The order of the low levels of BHe₂⁷⁺ (line, R = 1.5 bohr)

Two electrons move in the continuum around fixed nuclei: He(1), B and He(2) lie on a line in that order, with spacing R, where R = 1.5. In atomic units Ĥ = h₁ + h₂ + 1/r₁₂, with h = −∇²/2 − 2/r_He(1) − 5/r_B − 2/r_He(2). Energies omit the nuclear repulsion, 2·10/1.5 + 4/3 ≈ 14.667. The point group is D∞h, of whose rotations about the z axis only multiples of 45° are used to sort the states. Levels are numbered 1¹Σg⁺, 2¹Σg⁺, … in each sector. How much of their order can be proved?

Bounds are rounded outwards (lower ones down, upper ones up). Gaps come from the printed numbers.

The states of h below −1.82 are counted by the eigenvalues above 1 of its Birman–Schwinger kernel. Expanding that in 1950 Sturmians, with a bound on the rest, shows that eigenvalue number 32 is at most 0.983, so there are only 31: 7×σg + 4×σu + 4×πu + 2×πg + 2×δg + δu + φu. Gaussian orbitals |i⟩ approximate those, and 3×σu + 2×πu + 4×σg + πg + δg more allow for correlation. Bounds on their residuals prove h ≥ Σ eᵢ|i⟩⟨i| − 1.82(1 − P), where P projects on all 46. These are the main ones used below, with their radius about the centre of charge, their mean inverse distance from each kind of centre (which shows where they sit) and their e:

orbital | √⟨r²⟩ | ⟨1/r_He(1)⟩ | ⟨1/r_B⟩ | e
1σg | 0.346 | 0.67 | 5.00 | −15.181
1σu | 1.24 | 1.04 | 1.05 | −6.552
2σg | 1.37 | 1.07 | 1.04 | −6.274
1πu | 1.01 | 0.62 | 1.32 | −5.555
3σg | 1.4 | 0.88 | 1.07 | −4.666
2σu | 1.5 | 1.04 | 1.06 | −4.424
1πg | 1.7 | 0.64 | 0.71 | −3.718
1δg | 1.7 | 0.50 | 0.70 | −3.258
4σg | 2.2 | 0.53 | 0.69 | −3.213
2πu | 2.1 | 0.52 | 0.73 | −3.187
3σu | 2.3 | 0.60 | 0.52 | −2.922

Without repulsion a configuration has its bare energy, the sum of its e. A state with an electron outside P is only known to lie above −15.181 − 1.82 = −17.001, a ceiling on every bound from these orbitals. Bazley's projection restores part of the repulsion: by Cauchy–Schwarz, 1/r₁₂ is at least the operator that is (Q r₁₂ Q)⁻¹ on a set Q of configurations and 0 elsewhere, so that replacement lowers every level. Here Q holds all 2116 products, and the true Ĥ in the same space gives upper bounds (67 s). Each gap is relative to the level's distance below the one-electron ion at −15.167.

level | leading configuration (uncertified) | its bare energy | lower | upper | gap
1¹Σg⁺ | (1σg)² 98% | −15.181 − 15.181 = −30.362 | −27.634 | −27.354 | 2.3%
1³Σu⁺ | 1σg 1σu 97% | −15.181 − 6.552 = −21.733 | −20.821 | −20.800 | 0.37%
1¹Σu⁺ | 1σg 1σu 96% | −15.181 − 6.552 = −21.733 | −20.775 | −20.743 | 0.57%
1³Σg⁺ | 1σg 2σg 98% | −15.181 − 6.274 = −21.455 | −20.641 | −20.621 | 0.37%
2¹Σg⁺ | 1σg 2σg 96% | −15.181 − 6.274 = −21.455 | −20.567 | −20.529 | 0.71%
1³Πu | 1σg 1πu 97% | −15.181 − 5.555 = −20.736 | −19.625 | −19.595 | 0.68%
1¹Πu | 1σg 1πu 95% | −15.181 − 5.555 = −20.736 | −19.522 | −19.469 | 1.2%
2³Σg⁺ | 1σg 3σg 97% | −15.181 − 4.666 = −19.847 | −19.015 | −18.986 | 0.76%
3¹Σg⁺ | 1σg 3σg 93% | −15.181 − 4.666 = −19.847 | −18.913 | −18.852 | 1.7%
2³Σu⁺ | 1σg 2σu 96% | −15.181 − 4.424 = −19.605 | −18.686 | −18.642 | 1.3%
2¹Σu⁺ | 1σg 2σu 93% | −15.181 − 4.424 = −19.605 | −18.584 | −18.510 | 2.2%
1³Πg | 1σg 1πg 98% | −15.181 − 3.718 = −18.899 | −18.228 | −18.203 | 0.82%
1¹Πg | 1σg 1πg 98% | −15.181 − 3.718 = −18.899 | −18.226 | −18.200 | 0.86%
3³Σg⁺ | 1σg 4σg 96% | −15.181 − 3.213 = −18.394 | −17.835 | −17.813 | 0.83%
4¹Σg⁺ | 1σg 4σg 91% | −15.181 − 3.213 = −18.394 | −17.795 | −17.760 | 1.3%
1³Δg | 1σg 1δg 97% | −15.181 − 3.258 = −18.439 | −17.789 | −17.762 | 1.0%
1¹Δg | 1σg 1δg 97% | −15.181 − 3.258 = −18.439 | −17.787 | −17.759 | 1.1%
2³Πu | 1σg 2πu 94% | −15.181 − 3.187 = −18.368 | −17.734 | −17.700 | 1.3%
2¹Πu | 1σg 2πu 90% | −15.181 − 3.187 = −18.368 | −17.687 | −17.639 | 1.9%
3¹Σu⁺ | 1σg 3σu 98% | −15.181 − 2.922 = −18.103 | −17.620 | −17.588 | 1.3%
3³Σu⁺ | 1σg 3σu 98% | −15.181 − 2.922 = −18.103 | −17.620 | −17.588 | 1.3%

The same calculation puts every other level at −17.264 or above, so exactly 7·1 + 4·2 + 6·3 + 4·6 = 57 states lie lower, counting each level's spin and spatial degeneracy. The proved order is 1¹Σg⁺ < 1³Σu⁺ < 1¹Σu⁺ < 1³Σg⁺ < 2¹Σg⁺ < 1³Πu < 1¹Πu < 2³Σg⁺ < 3¹Σg⁺ < 2³Σu⁺ < 2¹Σu⁺ < {1³Πg, 1¹Πg} < 3³Σg⁺ < {4¹Σg⁺, 1³Δg, 1¹Δg} < 2³Πu < 2¹Πu < {3¹Σu⁺, 3³Σu⁺}, with overlapping enclosures in braces. Repulsion puts 3³Σg⁺ below 1¹Δg, although 1σg 4σg starts 0.045 above 1σg 1δg.

Separate Temple–Lehmann bounds with correlated Gaussians narrow 1¹Σg⁺ to [−27.36706417, −27.36705767], 1³Σu⁺ to [−20.801228, −20.800937], 1¹Σu⁺ to [−20.7452108, −20.7451564], 2¹Σg⁺ to [−20.53109, −20.53096] and 3¹Σg⁺ to [−18.86093, −18.86054].

Where one configuration makes up at least half of both a triplet and a singlet of the same symmetry, the best of these enclosures test Hund's rule. The means are those of the pure configuration in each spin:

configuration | levels | ⟨r₁₂⟩ | ⟨1/r₁₂⟩ | singlet − triplet | lower level
1σg 1σu | 1³Σu⁺, 1¹Σu⁺ | 1.22, 1.18 | 0.976, 1.08 | [0.0557262, 0.0560716] | triplet
1σg 2σg | 1³Σg⁺, 2¹Σg⁺ | 1.34, 1.33 | 0.852, 0.986 | [0.08991, 0.11004] | triplet
1σg 1πu | 1³Πu, 1¹Πu | 1.01, 0.952 | 1.19, 1.38 | [0.073, 0.156] | triplet
1σg 3σg | 2³Σg⁺, 3¹Σg⁺ | 1.38, 1.37 | 0.861, 1.01 | [0.12507, 0.15446] | triplet
1σg 2σu | 2³Σu⁺, 2¹Σu⁺ | 1.42, 1.38 | 0.948, 1.10 | [0.058, 0.176] | triplet
1σg 1πg | 1³Πg, 1¹Πg | 1.61, 1.61 | 0.709, 0.715 | [−0.023, 0.028] | undecided
1σg 4σg | 3³Σg⁺, 4¹Σg⁺ | 2.10, 2.10 | 0.594, 0.656 | [0.018, 0.075] | triplet
1σg 1δg | 1³Δg, 1¹Δg | 1.66, 1.66 | 0.697, 0.703 | [−0.025, 0.030] | undecided
1σg 2πu | 2³Πu, 2¹Πu | 1.95, 1.93 | 0.672, 0.746 | [0.013, 0.095] | triplet
1σg 3σu | 3³Σu⁺, 3¹Σu⁺ | 2.19, 2.19 | 0.513, 0.517 | [−0.032, 0.032] | undecided